Barta bounds for the 2sσ level of FH⁹⁺ at R = 0.6

An electron in ℝ³ has H = −½Δ − 9/r_A − 1/r_B in atomic units, with A and B fixed 0.6 apart. With ξ = (r_A+r_B)/0.6 and η = (r_B−r_A)/0.6, 2sσ is f(ξ)g(η), where f has one node and g has no node. We enclose its energy E without any integral.

Bounds are rounded outwards (lower ones down, upper ones up). Gaps come from the printed bounds.

For E = −(50/9)p², 2r_Ar_B(H−E) acts on fg as the sum of
X = −(ξ²−1)∂² − 2ξ∂ + p²(ξ²−1) − 6ξ and Y = −(1−η²)∂² + 2η∂ + p²(1−η²) − 4.8η.
X's second eigenvalue α and Y's lowest β grow with p and cancel at 2sσ, so α + β ≥ 0 at some p proves E ≥ −(50/9)p². Barta's inequality, applied between the nodes, keeps them within the ranges of Xf/f and Yg/g for trial functions with the right numbers of nodes. These ratios have poles unless Xf and Yg vanish at the nodes.

From below, take p = 1.42, t = (ξ−1)/(ξ+1) in [0,1), and f = (ξ+1)^(1.113) e^(−1.42ξ)h(t). Then Xf/f has the term (2.84×2.113 − 6)ξ ≥ 0.00092, and the rest is −4.2739 − 1.2388t − [t(1−t)²h″ + (1 − 5.454t − 1.226t²)h′]/h. Put h = (t−0.1764)exp(∫v dt) with v ≈ 0.001, which makes Xf vanish at 0.1764. That makes the rest
1.3940 − 0.0038t − 0.0008t² − (1×10⁻⁶)t³,
which runs from 1.3940 at t = 0 to 1.3894 at 1. Adding the ξ term's 0.00092, α ≥ 1.390.
Put g = exp(∫v dη) with v = 1.846 − 0.136η. Then Yg/g = 2.0164 − 4.8η − 2.0164η² − (1−η²)(3.2717 − 0.5021η + 0.0185η²) + 2η(1.846 − 0.136η)
= −1.2553 − 0.6059η + 0.9648η² − 0.5021η³ + 0.0185η⁴,
whose turning and end values are 0.8360 at η = −1, −1.3787 at 0.52, −1.3719 at 0.83 and −1.3800 at 1. So β ≥ −1.380, α + β ≥ 0.01, and E ≥ −(50/9)(1.42)² ≥ −11.203. Here and below, coefficients are shown rounded, but each step and value uses the exact ones.

From above, take p = 1.39, and f = (ξ+1)^(1.15) e^(−1.39ξ)h(t). Then Xf/f has the term (2.78×2.15 − 6)ξ ≤ −0.023, and the rest is −4.347 − 1.323t − [t(1−t)²h″ + (1 − 5.26t − 1.3t²)h′]/h. Put h = (t−0.182)exp(∫v dt) with v ≈ 0.002, which makes Xf vanish at 0.182. That makes the rest
1.146 − 0.009t − 0.001t² − (2×10⁻⁶)t³,
which runs from 1.146 at t = 0 to 1.136 at 1. Adding the ξ term's −0.023, α ≤ 1.13.
Put g = exp(∫v dη) with v = 2.35 − 0.65η. Then Yg/g = 1.932 − 4.8η − 1.932η² − (1−η²)(4.873 − 3.055η + 0.423η²) + 2η(2.35 − 0.65η)
= −2.940 + 2.955η + 1.218η² − 3.055η³ + 0.423η⁴,
whose turning and end values are −1.200 at η = −1, −3.729 at −0.44, −1.188 at 0.79 and −1.400 at 1. So β ≤ −1.18, α + β ≤ −0.05, and E ≤ −(50/9)(1.39)² ≤ −10.73.

At p = 1.42, α's floor 1.390 becomes −0.14 with the node 0.1764 at 0.1664 and 0.85 with the node 0.1764 at 0.1864. At p = 1.42, β's floor −1.380 becomes −5.08 without the coefficient 1.846 and −1.62 without the coefficient −0.136. Without (ξ+1)^(1.113), Xf/f would fall like −3.16ξ and give no bound.

Tuning p, the nodes and the polynomials in the two exponents, of the listed degrees in t and η, gives these bounds on E. It starts from a fit to the finite-difference results below. The slack is how far the floors lie under α and β at the true p.
degrees | lower | upper | gap/(−E) | slack under α, β | time
1, 0 | −18.0 | −4.2 | 124% | 0.0002, 3 | 60 ms
1, 1 | −11.3 | −9.1 | 20% | 0.0002, 0.07 | 50 ms
2, 2 | −11.19 | −10.86 | 3.0% | 7×10⁻⁶, 0.02 | 70 ms
2, 3 | −11.164 | −11.097 | 0.60% | 7×10⁻⁶, 0.004 | 70 ms
3, 4 | −11.159 | −11.144 | 0.13% | <10⁻⁶, 0.001 | 60 ms
4, 6 | −11.1572 | −11.1557 | 0.013% | <10⁻⁶, 0.0002 | 0.1 s
5, 8 | −11.15687 | −11.15665 | 0.0020% | <10⁻⁶, 6×10⁻⁵ | 0.1 s

Finite differences, uncertified, give E ≈ −11.1568 and α = −β ≈ 1.366, with f vanishing at t ≈ 0.177. At degree 2, the best Yg/g touches its floor at 0.52 (weight 0.57) and 1.00 (weight 0.43), the weights being the Lagrange multipliers of the search for the highest floor. As a distribution these have ⟨η⟩ = 0.73 and ⟨η²⟩ = 0.58, against the true 0.73 and 0.60.